Order of two Bloch levels at M in a hexagonal lattice with plane group p6

A particle in the infinite continuum has H = −∇² + V, with

V = −0.6 C₁ − 0.4 C₂ − 0.3 C₃
C₁ = cos(2x − y) + cos(x − 2y) + cos(x + y)
C₂ = cos(3x − 2y) + cos(2x + y) + cos(x − 3y)
C₃ = cos 3x + cos 3y + cos(3x − 3y)

The coordinates are the phases bᵢ·r of the cell's reciprocal basis, so ∇² = ∂x² + ∂x∂y + ∂y², with energies in units of ħ²b₁²/2m. Reciprocal vectors G = (h, j) have integer entries, and |G|² = h² + hj + j².

At Bloch vector k = (1/2, 0), sector A is even under (x, y) → (−x, −y). Sector B is odd under (−x, −y). Bound their lowest levels, E_A and E_B, and Δ = E_B − E_A.

Bounds are rounded outwards (lower ones down, upper ones up). Percentages, and bounds on Δ for this V, come from the printed numbers.

Term by term, V ≥ v = −(0.6×3 + 0.4×3 + 0.3×3) = −3.9.

Sector A has symmetrized waves of kinetic energy 0.25, 0.75, 1.75, …, of which 24 are needed.

function | kinetic energy t | mean square
f₁ = cos(x/2) | 0.25 | 1/2
f₂ = cos(3x/2 − y) | 1.75 | 1/2
f₃ = cos(x/2 + y) | 1.75 | 1/2
f₄ = cos(3x/2 − 2y) | 3.25 | 1/2
f₅ = cos(x/2 − 2y) | 3.25 | 1/2
f₆ = cos(5x/2 − y) | 4.75 | 1/2
f₇ = cos(3x/2 + y) | 4.75 | 1/2
f₈ = cos(5x/2 − 2y) | 5.25 | 1/2
f₉ = cos(x/2 + 2y) | 5.25 | 1/2
f₁₀ = cos(5x/2) | 6.25 | 1/2
f₁₁ = cos(3x/2 − 3y) | 6.75 | 1/2
f₁₂ = cos(5x/2 − 3y) | 7.75 | 1/2
f₁₃ = cos(x/2 − 3y) | 7.75 | 1/2
f₁₄ = cos(7x/2 − 2y) | 9.25 | 1/2
f₁₅ = cos(3x/2 + 2y) | 9.25 | 1/2
f₁₆ = cos(5x/2 + y) | 9.75 | 1/2
f₁₇ = cos(7x/2 − 3y) | 10.75 | 1/2
f₁₈ = cos(x/2 + 3y) | 10.75 | 1/2
f₁₉ = cos(7x/2) | 12.25 | 1/2
f₂₀ = cos(5x/2 − 4y) | 12.25 | 1/2
f₂₁ = cos(3x/2 − 4y) | 12.25 | 1/2
f₂₂ = cos(9x/2 − 3y) | 15.75 | 1/2
f₂₃ = cos(9x/2 − y) | 16.75 | 1/2
f₂₄ = cos(9x/2 − 4y) | 18.25 | 1/2

C₁f₁ = (1/2) f₂ + (1/2) f₃ + (1/2) f₄ + (1/2) f₅ + (1/2) f₆ + (1/2) f₇
C₂f₁ = (1/2) f₇ + (1/2) f₈ + (1/2) f₁₁ + (1/2) f₁₃ + (1/2) f₁₄ + (1/2) f₁₆
C₃f₁ = (1/2) f₁₀ + (1/2) f₁₂ + (1/2) f₁₃ + (1/2) f₁₇ + (1/2) f₁₈ + (1/2) f₁₉
Vf₁ = −0.3 f₂ − 0.3 f₃ − 0.3 f₄ − 0.3 f₅ − 0.3 f₆ − 0.5 f₇ − 0.2 f₈ − 0.15 f₁₀ − 0.2 f₁₁ − 0.15 f₁₂ − 0.35 f₁₃ − 0.2 f₁₄ − 0.2 f₁₆ − 0.15 f₁₇ − 0.15 f₁₈ − 0.15 f₁₉
C₁f₂ = (1/2) f₁ + (1/2) f₃ + (1/2) f₅ + (1/2) f₁₀ + (1/2) f₁₂ + (1/2) f₁₄
C₂f₂ = (1/2) f₂ + f₉ + (1/2) f₁₉ + (1/2) f₂₀ + (1/2) f₂₂
C₃f₂ = (1/2) f₄ + (1/2) f₇ + (1/2) f₁₅ + (1/2) f₂₁ + (1/2) f₂₃ + (1/2) f₂₄
Vf₂ = −0.3 f₁ − 0.2 f₂ − 0.3 f₃ − 0.15 f₄ − 0.3 f₅ − 0.15 f₇ − 0.4 f₉ − 0.3 f₁₀ − 0.3 f₁₂ − 0.3 f₁₄ − 0.15 f₁₅ − 0.2 f₁₉ − 0.2 f₂₀ − 0.15 f₂₁ − 0.2 f₂₂ − 0.15 f₂₃ − 0.15 f₂₄

So f₁ has energy θ = 0.25, and squared couplings (after normalization) w₂ = 0.3² = 0.09, w₃ = 0.3² = 0.09, w₄ = 0.3² = 0.09, w₅ = 0.3² = 0.09, w₆ = 0.3² = 0.09, w₇ = 0.5² = 0.25, w₈ = 0.2² = 0.04, w₁₀ = 0.15² = 0.0225, w₁₁ = 0.2² = 0.04, w₁₂ = 0.15² = 0.0225, w₁₃ = 0.35² = 0.1225, w₁₄ = 0.2² = 0.04, w₁₆ = 0.2² = 0.04, w₁₇ = 0.15² = 0.0225, w₁₈ = 0.15² = 0.0225 and w₁₉ = 0.15² = 0.0225. Orthogonal to f₁ and f₂, H ≥ t + v ≥ 0.75 − 3.9 = −3.15. So E = −3.16 is a lower bound if the Schur complement of H − E on f₁ and f₂ is nonnegative. Each other function lowers that by at most the product of its couplings over t + v − E, which leaves 1/2 × [[a, b], [b, c]], with
a = 3.41 − 0.09/1.01 − 0.18/2.51 − 0.34/4.01 − 0.04/4.51 − 0.0225/5.51 − 0.04/6.01 − 0.145/7.01 − 0.04/8.51 − 0.04/9.01 − 0.045/10.01 − 0.0225/11.51 ≥ 3.108
c = 4.71 − 0.09/1.01 − 0.1125/2.51 − 0.0225/4.01 − 0.16/4.51 − 0.09/5.51 − 0.09/7.01 − 0.1125/8.51 − 0.1025/11.51 − 0.04/15.01 − 0.0225/16.01 − 0.0225/17.51 ≥ 4.478
|b| = |−0.3 − 0.09/1.01 − 0.135/2.51 − 0.075/4.01 − 0.045/5.51 − 0.045/7.01 − 0.06/8.51 − 0.03/11.51| ≤ 0.486
As a > 0 and ac ≥ b², E_A ≥ −3.16. From above, f₁ + u f₂ has energy (0.25 − 0.6 u + 1.55 u²)/(1 + u²), and u = 0.22 gives E_A ≤ 0.19.

Sector B starts at t = 0.25, 0.75, 1.75, …, of which 23 are needed.

function | t | mean square
g₁ = sin(x/2) | 0.25 | 1/2
g₂ = sin(3x/2 − y) | 1.75 | 1/2
g₃ = sin(x/2 + y) | 1.75 | 1/2
g₄ = sin(3x/2 − 2y) | 3.25 | 1/2
g₅ = sin(x/2 − 2y) | 3.25 | 1/2
g₆ = sin(5x/2 − y) | 4.75 | 1/2
g₇ = sin(3x/2 + y) | 4.75 | 1/2
g₈ = sin(5x/2 − 2y) | 5.25 | 1/2
g₉ = sin(5x/2) | 6.25 | 1/2
g₁₀ = sin(3x/2 − 3y) | 6.75 | 1/2
g₁₁ = sin(5x/2 − 3y) | 7.75 | 1/2
g₁₂ = sin(x/2 − 3y) | 7.75 | 1/2
g₁₃ = sin(7x/2 − 2y) | 9.25 | 1/2
g₁₄ = sin(3x/2 + 2y) | 9.25 | 1/2
g₁₅ = sin(5x/2 + y) | 9.75 | 1/2
g₁₆ = sin(7x/2 − 3y) | 10.75 | 1/2
g₁₇ = sin(x/2 + 3y) | 10.75 | 1/2
g₁₈ = sin(7x/2) | 12.25 | 1/2
g₁₉ = sin(5x/2 − 4y) | 12.25 | 1/2
g₂₀ = sin(3x/2 − 4y) | 12.25 | 1/2
g₂₁ = sin(9x/2 − 3y) | 15.75 | 1/2
g₂₂ = sin(9x/2 − y) | 16.75 | 1/2
g₂₃ = sin(9x/2 − 4y) | 18.25 | 1/2

C₁g₁ = −(1/2) g₂ − (1/2) g₃ + (1/2) g₄ − (1/2) g₅ + (1/2) g₆ + (1/2) g₇
C₂g₁ = −(1/2) g₇ − (1/2) g₈ + (1/2) g₁₀ − (1/2) g₁₂ + (1/2) g₁₃ + (1/2) g₁₅
C₃g₁ = −(1/2) g₉ − (1/2) g₁₁ + (1/2) g₁₂ + (1/2) g₁₆ + (1/2) g₁₇ + (1/2) g₁₈
Vg₁ = 0.3 g₂ + 0.3 g₃ − 0.3 g₄ + 0.3 g₅ − 0.3 g₆ − 0.1 g₇ + 0.2 g₈ + 0.15 g₉ − 0.2 g₁₀ + 0.15 g₁₁ + 0.05 g₁₂ − 0.2 g₁₃ − 0.2 g₁₅ − 0.15 g₁₆ − 0.15 g₁₇ − 0.15 g₁₈
C₁g₂ = −(1/2) g₁ + (1/2) g₃ + (1/2) g₅ + (1/2) g₉ + (1/2) g₁₁ + (1/2) g₁₃
C₂g₂ = −(1/2) g₂ + (1/2) g₁₈ + (1/2) g₁₉ + (1/2) g₂₁
C₃g₂ = −(1/2) g₄ − (1/2) g₇ + (1/2) g₁₄ + (1/2) g₂₀ + (1/2) g₂₂ + (1/2) g₂₃
Vg₂ = 0.3 g₁ + 0.2 g₂ − 0.3 g₃ + 0.15 g₄ − 0.3 g₅ + 0.15 g₇ − 0.3 g₉ − 0.3 g₁₁ − 0.3 g₁₃ − 0.15 g₁₄ − 0.2 g₁₈ − 0.2 g₁₉ − 0.15 g₂₀ − 0.2 g₂₁ − 0.15 g₂₂ − 0.15 g₂₃

Here θ = 0.25, and w₂ = 0.3² = 0.09, w₃ = 0.3² = 0.09, w₄ = 0.3² = 0.09, w₅ = 0.3² = 0.09, w₆ = 0.3² = 0.09, w₇ = 0.1² = 0.01, w₈ = 0.2² = 0.04, w₉ = 0.15² = 0.0225, w₁₀ = 0.2² = 0.04, w₁₁ = 0.15² = 0.0225, w₁₂ = 0.05² = 0.0025, w₁₃ = 0.2² = 0.04, w₁₅ = 0.2² = 0.04, w₁₆ = 0.15² = 0.0225, w₁₇ = 0.15² = 0.0225 and w₁₈ = 0.15² = 0.0225. Keeping g₁ and g₂, with E = −3.16 below 0.75 − 3.9:
a = 3.41 − 0.09/1.01 − 0.18/2.51 − 0.1/4.01 − 0.04/4.51 − 0.0225/5.51 − 0.04/6.01 − 0.025/7.01 − 0.04/8.51 − 0.04/9.01 − 0.045/10.01 − 0.0225/11.51 ≥ 3.185
c = 5.11 − 0.09/1.01 − 0.1125/2.51 − 0.0225/4.01 − 0.09/5.51 − 0.09/7.01 − 0.1125/8.51 − 0.1025/11.51 − 0.04/15.01 − 0.0225/16.01 − 0.0225/17.51 ≥ 4.913
|b| = |0.3 + 0.09/1.01 + 0.135/2.51 + 0.015/4.01 + 0.045/5.51 + 0.045/7.01 − 0.06/8.51 − 0.03/11.51| ≤ 0.452
As a > 0 and ac ≥ b², E_B ≥ −3.16. From above, g₁ + u g₂ has energy (0.25 + 0.6 u + 1.95 u²)/(1 + u²), and u = −0.17 gives E_B ≤ 0.20.

So far −3.35 ≤ Δ ≤ 3.36, which leaves the order open. Now let P project on a sector's n functions of least kinetic energy, listed above or not. Ritz's upper bound ignores the rest. Schur's lower bound keeps the couplings to them, but lowers V to −3.9 among them. Aronszajn's lowers W = V + 3.9 ≥ 0 to WP(PWP)⁻¹PW, and also bounds the second level, which Temple's inequality needs.

sector | n | Ritz (upper) | Schur | Aronszajn | Temple | (upper − best lower)/splitting | time
A | 1 | 0.25 | −3.16 | −3.16 | no bound | 1277% | 3 ms
A | 4 | 0.11 | −1.85 | −1.73 | no bound | 689% | 4 ms
A | 9 | −0.11 | −0.50 | −0.43 | −10.15 | 120% | 4 ms
A | 21 | −0.273 | −0.305 | −0.303 | −1.108 | 11% | 5 ms
A | 48 | −0.29697 | −0.29730 | −0.29729 | −0.31717 | 0.12% | 8 ms
A | 106 | −0.29725850 | −0.29725862 | −0.29725862 | −0.29727372 | 4.5×10⁻⁵% | 20 ms
B | 1 | 0.25 | −3.16 | −3.16 | no bound | 1277% | 3 ms
B | 4 | 0.13 | −1.67 | −1.66 | no bound | 670% | 3 ms
B | 9 | 0.010 | −0.082 | −0.079 | −0.374 | 33% | 3 ms
B | 21 | −0.0270 | −0.0315 | −0.0315 | −0.0708 | 1.7% | 4 ms
B | 48 | −0.030183 | −0.030200 | −0.030200 | −0.030612 | 0.0064% | 7 ms
B | 106 | −0.03019706 | −0.03019708 | −0.03019708 | −0.03019732 | 7.5×10⁻⁶% | 21 ms

Hence 0.26706142 ≤ Δ ≤ 0.26706156, and A is lower. Among all the levels at this k (uncertified), E_A is band 1 and E_B is band 2.

First-order perturbation theory gives Δ = 0, missing the splitting. Second order gives 0.25 − 0.18/1.5 − 0.18/3 − 0.34/4.5 − 0.04/5 − 0.0225/6 − 0.04/6.5 − 0.145/7.5 − 0.04/9 − 0.04/9.5 − 0.045/10.5 − 0.0225/12 ≈ −0.058 for A, which is provably too high, by about 90% of |Δ|. For B it gives 0.25 − 0.18/1.5 − 0.18/3 − 0.1/4.5 − 0.04/5 − 0.0225/6 − 0.04/6.5 − 0.025/7.5 − 0.04/9 − 0.04/9.5 − 0.045/10.5 − 0.0225/12 ≈ 0.012, which is provably too high, by about 16% of |Δ|.

With λV in place of V, the two unrounded second-order sums predict Δ ≈ 0.06933 λ².

λ | predicted | certified Δ
−1 | 0.0693 | [0.0212, 0.0213]
0.25 | 0.00433 | [0.00609, 0.00610]
0.5 | 0.0173 | [0.0350, 0.0351]
1 | 0.0693 | [0.267, 0.268]
2 | 0.277 | [1.30, 1.31]
4 | 1.11 | [3.92, 3.93]